Sharing out the kinetic energy in H₁₀⁹⁺ as a staggered square dumbbell

Nucleus 1 (charge 1) is at (0,0,0.6); nucleus 2 (charge 1) is at (0,0,−0.6); nuclei 3–6 (charge 1) are at height z = 1.2, 0.84 from the z axis, at azimuths 0°, 90°, 180° and 270°; nuclei 7–10 (charge 1) are at height z = −1.2, 0.84 from the z axis, at azimuths 45°, 135°, 225° and 315°. They are held fixed. An electron in ℝ³, at distances r₁, …, r₁₀ from them, has H = −½Δ − 1/r₁ − … − 1/r₁₀ in atomic units. How well do fragments of fewer than 10 nuclei bound its ground energy E from below?

Bounds are rounded outwards (lower ones down, upper ones up). Gaps, and the percentages of them closed, come from the printed bounds.

The point group D₄d makes the sites within {1,2} and {3–10} equivalent. The distances are
site | to 1,2 | to 3–10
1 | 1.2 | 1.03 (×4), 1.99 (×4)
3 | 1.03, 1.99 | 1.19 (×2), 1.68, 2.48 (×2), 2.86 (×2)

If H is an average of Hamiltonians with charges on fewer sites, E is at least the average of their ground energies, since H's ground state is a trial state for each of these fragments. If each fragment's weight is shared among its images under D₄d, it's enough to match the total charges 2 on {1,2} and 8 on {3–10}. Single atoms do best with charge 10 each and the weights 1/5 and 4/5, which gives E ≥ −50. For more sites, a search with linear programs picks weights, and charges in steps of 0.5. Beyond pairs it skips some sets of sites, favouring the most spread out. Pairs are certified in spheroidal coordinates, larger fragments by Birman–Schwinger.

With nearest-neighbour pairs:
−½Δ − 2/r₁ − 8/r₃ (sites 1.03 apart) ≥ −33.94, weight 1
Its images average to H, so E ≥ −33.94.

With all pairs:
−½Δ − 5/r₁ − 5/r₇ (sites 1.99 apart) ≥ −15.04, weight 2/5
−½Δ − 5/r₃ − 5/r₈ (sites 2.86 apart) ≥ −14.26, weight 3/5
The charges add up: (2/5)(5) = 2 on {1,2}; (2/5)(5) + (3/5)(10) = 8 on {3–10}. So E ≥ −(2/5)(15.04) − (3/5)(14.26) ≥ −14.58.

With triples:
−½Δ − 3.5/r₁ − 3.5/r₇ − 3.5/r₉ (sites 1.99, 1.99, 1.68 apart) ≥ −10.23, weight 4/7
−½Δ − 3/r₃ − 3/r₅ − 3/r₇ (sites 1.68, 2.48, 2.86 apart) ≥ −7.72, weight 1/3
−½Δ − 3.5/r₃ − 3.5/r₅ − 3.5/r₇ ≥ −9.84, weight 2/21
The charges add up: (4/7)(3.5) = 2 on {1,2}; (4/7)(7) + (1/3)(9) + (2/21)(10.5) = 8 on {3–10}. So E ≥ −(4/7)(10.23) − (1/3)(7.72) − (2/21)(9.84) ≥ −9.36.

With quadruples:
−½Δ − 2/r₁ − 2/r₃ − 2.5/r₇ − 2.5/r₉ (sites 1.03, 1.99, 1.99, 2.48, 2.86, 1.68 apart) ≥ −6.89, weight 4/9
−½Δ − 2.5/r₁ − 2.5/r₃ − 3/r₇ − 3/r₉ ≥ −9.03, weight 4/9
−½Δ − 2.5/r₃ − 2.5/r₅ − 2.5/r₇ − 2.5/r₉ (sites 1.68, 2.48, 2.86, 2.86, 2.48, 1.68 apart) ≥ −6.91, weight 1/9
The charges add up: (4/9)(2) + (4/9)(2.5) = 2 on {1,2}; (4/9)(7) + (4/9)(8.5) + (1/9)(10) = 8 on {3–10}. So E ≥ −(4/9)(6.89) − (4/9)(9.03) − (1/9)(6.91) ≥ −7.85.

All 10 nuclei together, with 17 Sturmian shells each, give −6.9611 ≤ E ≤ −6.9584 in 3.3 s. Gaps are measured from −6.9584.
fragments | site sets tried | lower | gap/(−E) | previous gap closed | added time
atoms | 2 | −50 | 619% | – | –
nearest-neighbour pairs | 1 | −33.94 | 388% | 37% | 0.3 s
all pairs | 7 | −14.58 | 110% | 72% | 0.6 s
triples | 7 | −9.36 | 35% | 68% | 15 s
quadruples | 10 | −7.85 | 13% | 63% | 23 s

By weight, the chosen pairs are 2.51 apart, against 1.87 over all 45 pairs. Searching again without one pair and its equivalents takes −14.58 to −14.81 for {1,7} and −14.73 for {3,8}. The pair bound lets each fragment choose its own state, with these uncertified moments:
state | ⟨−½Δ⟩ | ⟨1/r⟩ at 1,2 | ⟨1/r⟩ at 3–10
{1,7}, charges 5, 5 | 12.4 | 2.74 | 2.74
{3,8}, charges 5, 5 | 12.5 | – | 2.67
all 10 | 1.3 | 1.23 | 0.724
On average they pay 12.5 of kinetic energy for 27.1 of attraction, where the real state pays 1.3 for 8.3.

The nuclei repel by at least 27.74, so the −14.58 from all pairs, unlike the atoms' bound, puts this geometry above −0.5, the energy of hydrogen and 9 distant bare nuclei.